Temple's inequality for the three-state quantum Potts model on two triangles that share a side

The bonds ⟨ij⟩ are 1–2, 1–3, 2–3, 2–4, 3–4. Each site has one of three colours. A bond with equal colours has energy J, and each change of one site's colour has amplitude −h. Enclose the lowest eigenvalue E₀ for
  (a) J = 3; h = 1
  (b) J = 6 on 2–3 and 4 elsewhere; h = 3 on sites 1, 4 and 2 elsewhere

Bounds on energies and overlaps are rounded outwards (lower ones down, upper ones up). Percentages come from the rounded numbers as printed.

(a) No off-diagonal element is positive, so by Perron–Frobenius some ground state is nonnegative and has every symmetry. Up to the site permutations (1 4) and (2 3), and renaming the colours, the amplitudes (with their weights) are ψ₁ on AAAA (3), ψ₂ on AAAB (12), ψ₃ on AABA (12), ψ₄ on AABB (12), ψ₅ on AABC (24), ψ₆ on ABBA (6), ψ₇ on ABBC (6), ψ₈ on ABCA (6). The weight w counts the configurations that share an amplitude. H is symmetric for the squared norm Σ wψ², and ⟨H⟩ = Σ wψ(Hψ)/Σ wψ². On the amplitudes, H acts as
  (Hψ)₁ = 15ψ₁ − 4ψ₂ − 4ψ₃
  (Hψ)₂ = −ψ₁ + 8ψ₂ − 2ψ₄ − 2ψ₅ − ψ₆ − ψ₇
  (Hψ)₃ = −ψ₁ + 5ψ₃ − 2ψ₄ − 2ψ₅ − ψ₆ − ψ₈
  (Hψ)₄ = −2ψ₂ − 2ψ₃ + 6ψ₄ − 4ψ₅
  (Hψ)₅ = −ψ₂ − ψ₃ − 2ψ₄ + ψ₅ − ψ₇ − ψ₈
  (Hψ)₆ = −2ψ₂ − 2ψ₃ + 3ψ₆ − 2ψ₇ − 2ψ₈
  (Hψ)₇ = −2ψ₂ − 4ψ₅ − 2ψ₆ + 3ψ₇
  (Hψ)₈ = −2ψ₃ − 4ψ₅ − 2ψ₆

Delete row and column 5. What is left maps (1, 1, 2, 1, 4, 2, 5) to (3, −1, −2, 0, −8, −4, −12), so none of its levels is below the smallest entry-by-entry ratio of the second vector to the first (Barta). By interlacing, the second level of these equations is at least β = −12/5. Then ⟨(H − E₀)(H − β)⟩ ≥ 0 gives E₀ ≥ ⟨H⟩ − σ²/(β − ⟨H⟩), for a state of variance σ² with ⟨H⟩ < β (Temple), while E₀ ≤ ⟨H⟩.

ψ = (0, 1, 1, 1, 2, 2, 2, 3) has Hψ = (−8, −2, −6, −6, −7, −8, −8, −14), and
  ⟨ψ|ψ⟩ = 12 + 12 + 12 + 96 + 24 + 24 + 54 = 234
  ⟨ψ|Hψ⟩ = −24 − 72 − 72 − 336 − 96 − 96 − 252 = −948
  ⟨Hψ|Hψ⟩ = 192 + 48 + 432 + 432 + 1176 + 384 + 384 + 1176 = 4224
So ⟨H⟩ = −948/234 = −158/39 ≤ −4.0512 and σ² = 4224/234 − (948/234)² ≈ 1.6384. In terms of the three sums, Temple's bound is (β⟨ψ|Hψ⟩ − ⟨Hψ|Hψ⟩)/(β⟨ψ|ψ⟩ − ⟨ψ|Hψ⟩), so E₀ ≥ [−(12/5)·(−948) − 4224]/[−(12/5)·234 + 948] = −116/23 ≥ −5.0435.

ψ = (2, 4, 6, 5, 8, 9, 8, 15) has Hψ = (−10, −13, −22, −22, −35, −39, −34, −62), and
  ⟨ψ|ψ⟩ = 12 + 192 + 432 + 300 + 1536 + 486 + 384 + 1350 = 4692
  ⟨ψ|Hψ⟩ = −60 − 624 − 1584 − 1320 − 6720 − 2106 − 1632 − 5580 = −19626
  ⟨Hψ|Hψ⟩ = 300 + 2028 + 5808 + 5808 + 29400 + 9126 + 6936 + 23064 = 82470
So ⟨H⟩ = −19626/4692 = −3271/782 ≤ −4.1828 and σ² = 82470/4692 − (19626/4692)² ≈ 0.0804. Then E₀ ≥ [−(12/5)·(−19626) − 82470]/[−(12/5)·4692 + 19626] ≥ −4.2280. This state's squared overlap with the ground state is at least (β − ⟨H⟩)/(β − E₀) (Eckart), and so by the lower bound at least 0.975.

Hence −4.2280 ≤ E₀ ≤ −4.1828, a gap of 1.1% of the trial energy's depth below the best unsymmetrized configuration (at 0). Numerically (uncertified) E₀ ≈ −4.1897, so the lower bound has 85% of the slack.

(b) Now
  (Hψ)₁ = 22ψ₁ − 12ψ₂ − 8ψ₃
  (Hψ)₂ = −3ψ₁ + 11ψ₂ − 4ψ₄ − 4ψ₅ − 3ψ₆ − 3ψ₇
  (Hψ)₃ = −2ψ₁ + 6ψ₃ − 6ψ₄ − 6ψ₅ − 2ψ₆ − 2ψ₈
  (Hψ)₄ = −4ψ₂ − 6ψ₃ + 8ψ₄ − 10ψ₅
  (Hψ)₅ = −2ψ₂ − 3ψ₃ − 5ψ₄ − ψ₅ − 2ψ₇ − 3ψ₈
  (Hψ)₆ = −6ψ₂ − 4ψ₃ + 6ψ₆ − 6ψ₇ − 4ψ₈
  (Hψ)₇ = −6ψ₂ − 8ψ₅ − 6ψ₆ + 6ψ₇
  (Hψ)₈ = −4ψ₃ − 12ψ₅ − 4ψ₆

Delete row and column 5. What is left maps (2, 2, 3, 2, 5, 3, 4) to (−4, −16, −16, −10, −28, −24, −32), so β = −8.

ψ = (1, 1, 2, 2, 3, 2, 2, 4) has Hψ = (−6, −24, −32, −30, −37, −30, −30, −52), and
  ⟨ψ|ψ⟩ = 3 + 12 + 48 + 48 + 216 + 24 + 24 + 96 = 471
  ⟨ψ|Hψ⟩ = −18 − 288 − 768 − 720 − 2664 − 360 − 360 − 1248 = −6426
  ⟨Hψ|Hψ⟩ = 108 + 6912 + 12288 + 10800 + 32856 + 5400 + 5400 + 16224 = 89988
So ⟨H⟩ = −6426/471 = −2142/157 ≤ −13.6433 and σ² = 89988/471 − (6426/471)² ≈ 4.9174. Then E₀ ≥ [−8·(−6426) − 89988]/[−8·471 + 6426] = −6430/443 ≥ −14.5147.

ψ = (4, 6, 9, 9, 12, 10, 10, 16) has Hψ = (−56, −90, −132, −126, −164, −136, −132, −220), and
  ⟨ψ|ψ⟩ = 48 + 432 + 972 + 972 + 3456 + 600 + 600 + 1536 = 8616
  ⟨ψ|Hψ⟩ = −672 − 6480 − 14256 − 13608 − 47232 − 8160 − 7920 − 21120 = −119448
  ⟨Hψ|Hψ⟩ = 9408 + 97200 + 209088 + 190512 + 645504 + 110976 + 104544 + 290400 = 1657632
So ⟨H⟩ = −119448/8616 = −4977/359 ≤ −13.8635 and σ² = 1657632/8616 − (119448/8616)² ≈ 0.1931. Then E₀ ≥ [−8·(−119448) − 1657632]/[−8·8616 + 119448] ≥ −13.8965. This state's squared overlap with the ground state is at least 0.994.

Hence −13.8965 ≤ E₀ ≤ −13.8635, a gap of 0.24% of the trial energy's depth below the best unsymmetrized configuration (at 0). Numerically E₀ ≈ −13.8725, so the lower bound has 73% of the slack.